Limits on short-range order in an alloy on the hexagonal lattice of chains

The infinite hexagonal lattice of chains consists of the integer points (x, y, z), with metric R² = 3x² + 3xy + 3y² + 2z². A fraction θ of the sites hold solute atoms (n = 1), and the rest host atoms (n = 0). Each symmetry class of pairs has a mean P = ⟨nᵢnⱼ⟩ and a Warren–Cowley parameter α = (P − θ²)/(θ − θ²).

class | R² | example | pairs per site
1 | 2 | (0,0,0) to (0,0,1) | 1
2 | 3 | (0,0,0) to (1,0,0) | 3
4 | 8 | (0,0,0) to (0,0,2) | 1

Bound α₄ from both sides, over all arrangements with (θ, α₁, α₂) = (1/2, −1, 0.25), (1/6, 0.8, 0.7) or (1/3, −0.2, 0.3).

An inequality that holds in every state of a small cluster can be averaged over all the cluster's symmetry images. That makes it a linear constraint on the moments (θ, P₁, P₂, P₄) in any configuration, periodic or not. Below, a, b, c, … are the values on a cluster's sites, in order, and brackets give the classes of their pairs. Coexisting domains of periodic structures attain any weighted mean of their moments.

For (1/2, −1, 0.25), P = (1 + α)/4.
Trivially P₁ ≥ 0, so α₁ ≥ −1. Let I be solute atoms only where y + z ≡ 0 mod 2 (2-site cell, space group Immm), with moments (1/2, 0, 1/6, 1/2). Pure I attains it.
On the pair a (0,0,0), b (0,0,1) [in class 1], L₁ = ⟨b(1−a)⟩ = θ − P₁ ≥ 0.
P₁ = θ − L₁ ≤ 1/2, so α₁ ≤ 1. Let II be the pure host, with moments (0, 0, 0, 0). Let III be the pure solute, with moments (1, 1, 1, 1). The mixture (1/2) II + (1/2) III attains it.

Now fix α₁ = −1, so that P₁ = 0.
On the equilateral triangle a (0,0,0), b (1,0,0), c (0,1,0) [all pairs in class 2], the integer N = a+b+c has ⟨N⟩ = 3θ and ⟨N²⟩ = 3θ + 6P₂, so (N−1)(N−2) ≥ 0 gives L₂ = 1 − 3θ + 3P₂ ≥ 0.
P₂ = (3θ + L₂ − 1)/3 ≥ 1/6, so α₂ ≥ −1/3. Pure I attains it.
On (0,0,0), (1,0,0) [in class 2], L₃ = ⟨b(1−a)⟩ = θ − P₂ ≥ 0.
P₂ = θ − L₃ ≤ 1/2, so α₂ ≤ 1. Let IV be solute atoms only where z ≡ 0 mod 2 (2-site cell, space group P6/mmm), with moments (1/2, 0, 1/2, 1/2). Pure IV attains it.

Now fix α₂ = 0.25, so that P₁ = 0 and P₂ = 5/16.
On (0,0,0), (0,0,1), (0,0,2) [ab, bc in class 1; ac in 4], (a+b+c−1)(a+b+c−2) ≥ 0 gives L₄ = 1 − 3θ + 2P₁ + P₄ ≥ 0.
P₄ = 3θ + L₄ − 1 − 2P₁ ≥ 1/2, so α₄ ≥ 1. The mixture (9/16) I + (7/16) IV attains it.
On (0,0,0), (0,0,2) [in class 4], L₅ = ⟨b(1−a)⟩ = θ − P₄ ≥ 0.
P₄ = θ − L₅ ≤ 1/2, so α₄ ≤ 1. The mixture (9/16) I + (7/16) IV attains it. That forces α₄ = 1.

For (1/6, 0.8, 0.7), P = (1 + 5α)/36, so P₁ = 5/36 and P₂ = 1/8.
On the sites of L₄, (a−b+c)(a−b+c−1) ≥ 0 gives L₆ = θ − 2P₁ + P₄ ≥ 0.
P₄ = 2P₁ + L₆ − θ ≥ 1/9, so α₄ ≥ 3/5. Let V be solute atoms only where 4x − 4y + 3z ≡ 0, 1, 3, 10 mod 12 (12-site cell, space group P6₃/mmc), with moments (1/3, 1/6, 0, 0). Let VI be solute atoms only where z ≡ 0, 1 mod 4 (4-site cell, space group P6/mmm), with moments (1/2, 1/4, 1/2, 0). The mixture (53/72) II + (1/8) V + (1/36) VI + (1/9) III attains it.
P₄ = θ − L₅ ≤ 1/6, so α₄ ≤ 1. Let VII be solute atoms only where x − y ≡ 0 mod 3 (3-site cell, space group P6/mmm), with moments (1/3, 1/3, 0, 1/3). The mixture (41/54) II + (5/72) VII + (1/18) I + (25/216) III attains it. These bounds on α₄ span 33% of a lone pair's range, −1/5 to 1. They rule out α₄ = 0.

For (1/3, −0.2, 0.3), P = (1 + 2α)/9, so P₁ = 1/15 and P₂ = 8/45.
Trivially P₄ ≥ 0, so α₄ ≥ −1/2. Let VIII be solute atoms only where x − y − z ≡ 0 mod 3 (3-site cell, space group R-3m), with moments (1/3, 0, 0, 0). Let IX be solute atoms only where z ≡ 0 mod 3 (3-site cell, space group P6/mmm), with moments (1/3, 0, 1/3, 0). The mixture (2/15) II + (7/15) VIII + (2/15) IX + (4/15) VI attains it.
P₄ = θ − L₅ ≤ 1/3, so α₄ ≤ 1. The mixture (2/5) II + (7/15) I + (1/15) IV + (1/15) III attains it. These bounds on α₄ span 100% of a lone pair's range, −1/2 to 1.

The searches whose results were kept took 0.01 s, with candidate clusters and inequalities already listed.